Ground-state bootstrap of three coupled Kerr oscillators

Bosonic modes a, b and c have, with no cut-off on the number of quanta,
  H = a†²a² − a†a + b†²b² − b†b + c†²c² − c†c − 0.25(a†b†a + a†ab) − 0.25(b†c†b + b†bc) − 0.25(a†c†a + a†ac).
Bound its lowest eigenvalue E₀ on both sides.

Bounds, including derived ones, are rounded outwards (lower ones down, upper ones up). Widths, growth factors and percentages come from the printed numbers.

H conserves a†a. Means are taken in a ground state, averaged over all phase rotations that fix H and complex conjugation, so they are real. The equations of motion are
  [a, H] = 2a†a² − 0.25b†a − 0.25ab − 0.25c†a − 0.25ac − a
  [b, H] = 2b†b² − 0.25a†a − 0.25c†b − 0.25bc − b
  [c, H] = 2c†c² − 0.25a†a − 0.25b†b − c
Stationarity, ⟨[O, H]⟩ = 0, gives
  O = b: 2⟨b†b²⟩ − 0.25⟨a†a⟩ − 0.25⟨bc⟩ − 0.25⟨c†b⟩ − ⟨b⟩ = 0
  O = c: 2⟨c†c²⟩ − 0.25⟨a†a⟩ − 0.25⟨b†b⟩ − ⟨c⟩ = 0
  O = b²: 4⟨b†b³⟩ − 0.5⟨a†ab⟩ − 0.5⟨b²c⟩ − 0.5⟨c†b²⟩ = 0
  O = c²: 4⟨c†c³⟩ − 0.5⟨a†ac⟩ − 0.5⟨b†bc⟩ = 0
  O = a†ab: 2⟨a†b†ab²⟩ − 0.25⟨a†²a²⟩ − 0.25⟨a†abc⟩ − 0.25⟨a†c†ab⟩ − ⟨a†ab⟩ − 0.25⟨a†a⟩ = 0
No operator lowers the ground energy, so ⟨O†[H, O]⟩ ≥ 0:
  O = a: −2⟨a†²a²⟩ + 0.5⟨a†ab⟩ + 0.5⟨a†ac⟩ + ⟨a†a⟩ ≥ 0
  O = a†: 2⟨a†²a²⟩ − 0.5⟨a†ab⟩ − 0.5⟨a†ac⟩ + 3⟨a†a⟩ − 0.5⟨b⟩ − 0.5⟨c⟩ − 1 ≥ 0
  O = b: −2⟨b†²b²⟩ + 0.25⟨a†ab⟩ + 0.5⟨b†bc⟩ + ⟨b†b⟩ ≥ 0
  O = b†: 2⟨b†²b²⟩ − 0.25⟨a†ab⟩ − 0.5⟨b†bc⟩ + 3⟨b†b⟩ − 0.5⟨c⟩ − 1 ≥ 0
  O = a†b: 2⟨a†²b†a²b⟩ − 2⟨a†b†²ab²⟩ + 0.25⟨a†²a²b⟩ − 0.5⟨a†b†ab²⟩ + 4⟨a†b†ab⟩ − 2⟨b†²b²⟩ + 0.5⟨a†ab⟩ − 0.5⟨b†b²⟩ ≥ 0

For a short certificate, H equals −4.2 + v†Gv, where the positive pivots of G's Gaussian elimination show that it is a sum of squares:
  v = (c†c, b†b, a†a, c, b, c†, b†, 1), G = [1, 0, 0, 0.304, 0.016, −0.304, −0.016, −1.21; 0, 1, 0, −0.152, 0.204, −0.098, −0.204, −1.09; 0, 0, 1, −0.168, −0.158, −0.082, −0.092, −1; 0.304, −0.152, −0.168, 0.275, −0.0232, 0, 0.0248, −0.179; 0.016, 0.204, −0.158, −0.0232, 0.1096, −0.0248, 0, −0.114; −0.304, −0.098, −0.082, 0, −0.0248, 0.145, 0.0232, 0.483; −0.016, −0.204, −0.092, 0.0248, 0, 0.0232, 0.0704, 0.318; −1.21, −1.09, −1, −0.179, −0.114, 0.483, 0.318, 3.9846], pivots ≈ 1.0, 1.0, 1.0, 0.13, 0.039, 0.0052, 0.0026, 0.084
So E₀ ≥ −4.2. With squares only, the optimum has ⟨(a†a − 1)(a†a − 2)⟩ = −0.21, which no whole number of quanta allows. Imposing the sign of such products, near the mean numbers that diagonalization gives for the Kerr modes and their total, closes 34% of its distance from the best upper bound found below.

By themselves, squares O†O with O above degree 2 add nothing, since their leading terms can't cancel. They count in the rows that impose both ⟨O†O⟩ ≥ 0 and ⟨O†[H, O]⟩ ≥ 0, which do not use the products. The table has the least and greatest ⟨H⟩ that the constraints allow, for all O up to a degree, from exactly checked semidefinite duals. The width between them is relative to 2.16, the best upper bound's gain over the best coherent state, whose energy is about −1.580.

constraints | free moments | lower | upper | width | seconds
squares only | 47 | −3.980 | none | — | 0.1
squares and such products | 47 | −3.898 | none | — | 0.2
both, degree 2 | 80 | −3.98 | −0.52 | 1.6 | 0.3
both, degree 3 | 226 | −3.93 | −3.17 | 0.35 | 11

A trial state with 18 oscillator states a mode gives E₀ ≤ −3.74. With constraints left out at degree 3, each bound's distance from the opposite end of the best interval, [−3.898, −3.74], grows by the factor in brackets:

restriction | lower | upper
O above degree 2 only annihilates | −3.98 (×1.3) | −0.56 (×4.6)
O above degree 2 has at most one creation operator | −3.95 (×1.1) | −0.61 (×4.5)
no O above degree 2 mixes modes | −3.94 (×1.1) | −2.58 (×1.8)
⟨O†[H, O]⟩ ≥ 0 only to degree 2, stationarity kept | −3.94 (×1.1) | −0.61 (×4.5)
⟨O†O⟩ only to degree 2 | −3.98 (×1.3) | −2.77 (×1.5)

With ⟨H⟩ at most the trial state's energy, the constraints bound other means, beside uncertified values.

mean of | certified at degree 3 | an optimum with squares only
a†a | [0.99, 1.88] | 1.42
b†b | [1.17, 1.39] | 1.32
c†c | [1.14, 1.25] | 1.21
a†²a² | [−0.1, 1.7] | 0.62
a†b†ab | [1.1, 2.6] | 1.88

The best coherent state, rounded to a = 1, b = 0.9 and c = 0.9, gives E₀ ≤ −1.572. On the Fock states |1, 1, 0⟩, |1, 1, 1⟩, |1, 1, 2⟩, |1, 2, 1⟩, |1, 2, 2⟩,
  H = [−2, −0.5, 0, 0, 0; −0.5, −3, −0.5√2, −0.25√2, 0; 0, −0.5√2, −2, 0, −0.25√2; 0, −0.25√2, 0, −2, −0.75√2; 0, 0, −0.25√2, −0.75√2, −1],
and the vector (0.31, 1, 0.48, 0.35, 0.21) gives E₀ ≤ −3.62. The ratio ⟨a†²a²⟩/⟨a†a⟩² is in [0, 1.8], which doesn't decide between bunching and antibunching.